Barta bounds for the 5gδ level of CaH²⁰⁺ at R = 1

An electron in ℝ³ has H = −½Δ − 20/r_A − 1/r_B in atomic units, with A and B fixed 1 apart. With ξ = r_A+r_B and η = r_B−r_A, 5gδ is ρ²e^(2iφ)f(ξ)g(η), in cylindrical ρ and φ, where f has no node and g has 2 nodes. We enclose its energy E without any integral.

Bounds are rounded outwards (lower ones down, upper ones up). Gaps come from the printed bounds.

For E = −2p², 2r_Ar_B(H−E) acts on fg as the sum of
X = −(ξ²−1)∂² − 6ξ∂ + p²(ξ²−1) − 21ξ and Y = −(1−η²)∂² + 6η∂ + p²(1−η²) − 19η.
X's lowest eigenvalue α and Y's third β grow with p and cancel at 5gδ, so α + β ≥ 0 at some p proves E ≥ −2p². Barta's inequality, applied between the nodes, keeps them within the ranges of Xf/f and Yg/g for trial functions with the right numbers of nodes. These ratios have poles unless Xf and Yg vanish at the nodes.

From below, take p = 2.105, t = (ξ−1)/(ξ+1) in [0,1), and f = (ξ+1)^(1.989) e^(−2.105ξ)h(t). Then Xf/f has the term (4.21×4.989 − 21)ξ ≥ 0.00369, and the rest is −14.3407 − 7.9341t − [t(1−t)²h″ + (3 − 6.442t − 4.978t²)h′]/h. Put h = exp(∫v dt) with v = 0.768. That makes the rest
−16.6447 − 3.5765t + 5.0028t² − 0.5898t³,
whose turning and end values are −16.6447 at t = 0, −17.3138 at 0.38 and −15.8083 at 1. Adding the ξ term's 0.00369, α ≥ −17.311.
Put g = (η−0.075)(η−0.669)exp(∫v dη) with v = ℓ + (η−0.075)(η−0.669)(−0.019 + 0.007η), where ℓ ≈ 1.9048 + 0.0668η has the least degree that makes Yg vanish at 0.075 and 0.669. Then Yg/g = 4.4310 − 19η − 4.4310η² − (1−η²)(3.7058 + 0.2613η − 0.0646η² + 0.0227η³ + 0.0017η⁴ − 0.0003η⁵ + (5×10⁻⁵)η⁶) + 6η(1.9038 + 0.0813η − 0.0242η² + 0.007η³) − (−16.5992 − 7.8049η − 0.2676η² + 0.0864η³ − 0.028η⁴), the last bracket coming from differentiating the factor (η−0.075)(η−0.669). That is
17.3244 − 0.0335η + 0.0950η² + 0.0069η³ + 0.0037η⁴ + 0.0231η⁵ + 0.0017η⁶ − 0.0003η⁷ + (5×10⁻⁵)η⁸,
whose turning and end values are 17.4287 at η = −1, 17.3215 at 0.17 and 17.4209 at 1. So β ≥ 17.321, α + β ≥ 0.01, and E ≥ −2(2.105)² ≥ −8.863. Here and below, coefficients are shown rounded, but each step and value uses the exact ones.

From above, take p = 2, and f = (ξ+1)^(2.25) e^(−2ξ)h(t). Then Xf/f has the term (4×5.25 − 21)ξ = 0, and the rest is −15.75 − 9.563t − [t(1−t)²h″ + (3 − 5.5t − 5.5t²)h′]/h. Put h = exp(∫v dt) with v = 0.87. That makes the rest
−18.36 − 5.534t + 6.299t² − 0.757t³,
whose turning and end values are −18.360 at t = 0, −19.649 at 0.48 and −18.353 at 1. So α ≤ −18.35.
Put g = (η−0.07)(η−0.67)exp(∫v dη) with v = ℓ + (η−0.07)(η−0.67)(−0.01), where ℓ ≈ 1.866 + 0.171η has the least degree that makes Yg vanish at 0.07 and 0.67. Then Yg/g = 4 − 19η − 4η² − (1−η²)(3.658 + 0.647η − 0.005η² − 0.004η³ + 0.0001η⁴) + 6η(1.865 + 0.179η − 0.01η²) − (−16.216 − 7.757η − 0.701η² + 0.04η³)
= 16.558 − 0.699η + 1.437η² + 0.551η³ − 0.005η⁴ − 0.004η⁵ + 0.0001η⁶,
whose turning and end values are 18.142 at η = −1, 16.480 at 0.22 and 17.838 at 1. So β ≤ 18.15, α + β ≤ −0.2, and E ≤ −2(2)² ≤ −8.00.

At p = 2.105, α's floor −17.311 becomes −22.28 without the coefficient 0.768. At p = 2.105, β's floor 17.321 becomes 14.47 with the node 0.075 at 0.025, 9.63 with the node 0.075 at 0.125, 5.59 with the node 0.669 at 0.619, 10.85 with the node 0.669 at 0.719, 17.22 without the coefficient −0.019 and 17.319 without the coefficient 0.007. Without (ξ+1)^(1.989), Xf/f would fall like −8.37ξ and give no bound.

Tuning p, the nodes and the polynomials in the two exponents, of the listed degrees in t and η, gives these bounds on E. It starts from a fit to the finite-difference results below. The slack is how far the floors lie under α and β at the true p.
degrees | lower | upper | gap/(−E) | slack under α, β | time
0, 2 | −10.5 | −7.3 | 36% | 5, 0.09 | 50 ms
0, 3 | −10.5 | −7.3 | 36% | 5, 0.01 | 60 ms
1, 4 | −8.85 | −8.48 | 4.2% | 0.06, 0.001 | 60 ms
1, 5 | −8.85 | −8.48 | 4.2% | 0.06, 0.0001 | 70 ms
2, 6 | −8.828 | −8.816 | 0.14% | 0.02, 5×10⁻⁶ | 90 ms
3, 8 | −8.8225 | −8.8207 | 0.020% | 0.0005, <10⁻⁶ | 0.1 s
4, 10 | −8.822290 | −8.822194 | 0.0011% | 0.0001, <10⁻⁶ | 0.1 s

Finite differences, uncertified, give E ≈ −8.82224 and α = −β ≈ −17.34, with g vanishing at η ≈ 0.075 and 0.669.